Temple and Schur bounds for Mn₃Cr₂ as an edge-capped cubane

Sites 1, 2, 5 are Mn²⁺ (s = 5/2); sites 3, 4 are Cr³⁺ (s = 3/2). H = Σ J Sᵢ·Sⱼ over 8 bonds (model values, cm⁻¹):
J = 14 on 3–4
J = 12 on 1–3, 1–4, 2–3, 2–4
J = 4 on 1–2
J = 3 on 1–5, 2–5
Bound E(S), the lowest energy of total spin S, and find the ground state's spin.

Bounds are rounded outwards (lower ones down, upper ones up), and the squared elements w and the terms of Schur's sum are rounded up. Errors and differences come from the printed numbers.

With S(…) summing spins, H is H₀ = 4 S₁·S₂ + 14 S₃·S₄ + 12 S(1,2)·S(3,4) + 3 S(1,2,3,4)·S₅ plus V = −3 S₃·S₅ − 3 S₄·S₅. If S(1,2), S(3,4) and S(1,2,3,4) have spins a, b and c, H₀ has Kambe's levels ε = −4 a(a+1) + b(b+1) + 4.5 c(c+1) + 1.5 S(S+1) − 100.625. Piece by piece,
  −3 S₃·S₅ ≥ −3×(3/2)×(5/2) = −11.25
  −3 S₄·S₅ ≥ −3×(3/2)×(5/2) = −11.25
So V ≥ −11.25 − 11.25 = −22.5.

By Weyl, a sector's nth level is at least its nth ε − 22.5; ρ is this bound for n = 2. Its first Kambe state has ⟨H⟩ = η ≥ E, where each bond of V adds J × projection factors × the dot product of the groups it joins. V's squared elements w to other states follow from 6j symbols, and only nonzero ones are listed. Temple gives E ≥ η − Σw/(ρ − η) if η < ρ. The Schur complement gives E ≥ L if L < ρ and Σ w/(ε − 22.5 − L) ≤ η − L.

S = 1/2, 29 multiplets: (a, b, c) = (5, 3, 2) at ε = −180.5, (5, 2, 3) at −159.5, (5, 3, 3) at −153.5, (4, 2, 2) at −146.5, …
  η = −180.5 − 3×(−1/2)×(−7) − 3×(−1/2)×(−7) = −201.5, and ρ = −182.
  To (5, 3, 3) at −153.5: w = (−3 − 3)²×5/8 = 22.5
  Temple: E ≥ −201.5 − 22.5/19.5 ≥ −202.654.
  Schur: L = −202.354 works, as 22.5/26.354 ≤ 0.8538 ≤ 0.854.

S = 3/2, 52 multiplets: (a, b, c) = (5, 3, 2) at ε = −176, (5, 2, 3) at −155, (4, 3, 1) at −154, (5, 3, 3) at −149, …
  η = −176 − 3×(−1/2)×(−11/2) − 3×(−1/2)×(−11/2) = −192.5, and ρ = −177.5.
  To (5, 3, 3) at −149: w = (−3 − 3)²×16/7 < 82.29
  Temple: E ≥ −192.5 − 82.29/15 ≥ −197.986.
  Schur: L = −195.876 works, as 82.29/24.376 ≤ 3.3759 ≤ 3.376.

Diagonalization certifies −202.04814 ≤ E(1/2) ≤ −202.04813. Errors from that upper end, relative to η − E ≈ −201.5 + 202.04813 = 0.54813, with Schur and Ritz keeping the lowest Kambe states exactly:
  Weyl: ≥ −203 (174%)
  Temple: ≥ −202.654 (111%)
  1 to 2 states: ≥ −202.354 (56%), ≤ −201.5 (100%)
  3 states: ≥ −202.04814 (<0.01%), ≤ −202.04813 (<0.01%)
Second-order perturbation theory, −201.5 − 22.5/27 ≈ −202.333, is too low by 52% of η − E.

For other spins Weyl gives E(5/2) ≥ −191 from (5, 3, 2), E(7/2) ≥ −180.5 from (5, 3, 2), E(9/2) ≥ −167 from (5, 3, 2), and no less for the rest. So S = 1/2 is lowest, by between −195.876 + 202.04813 = 6.17213 and −192.5 + 202.04814 = 9.54814 cm⁻¹.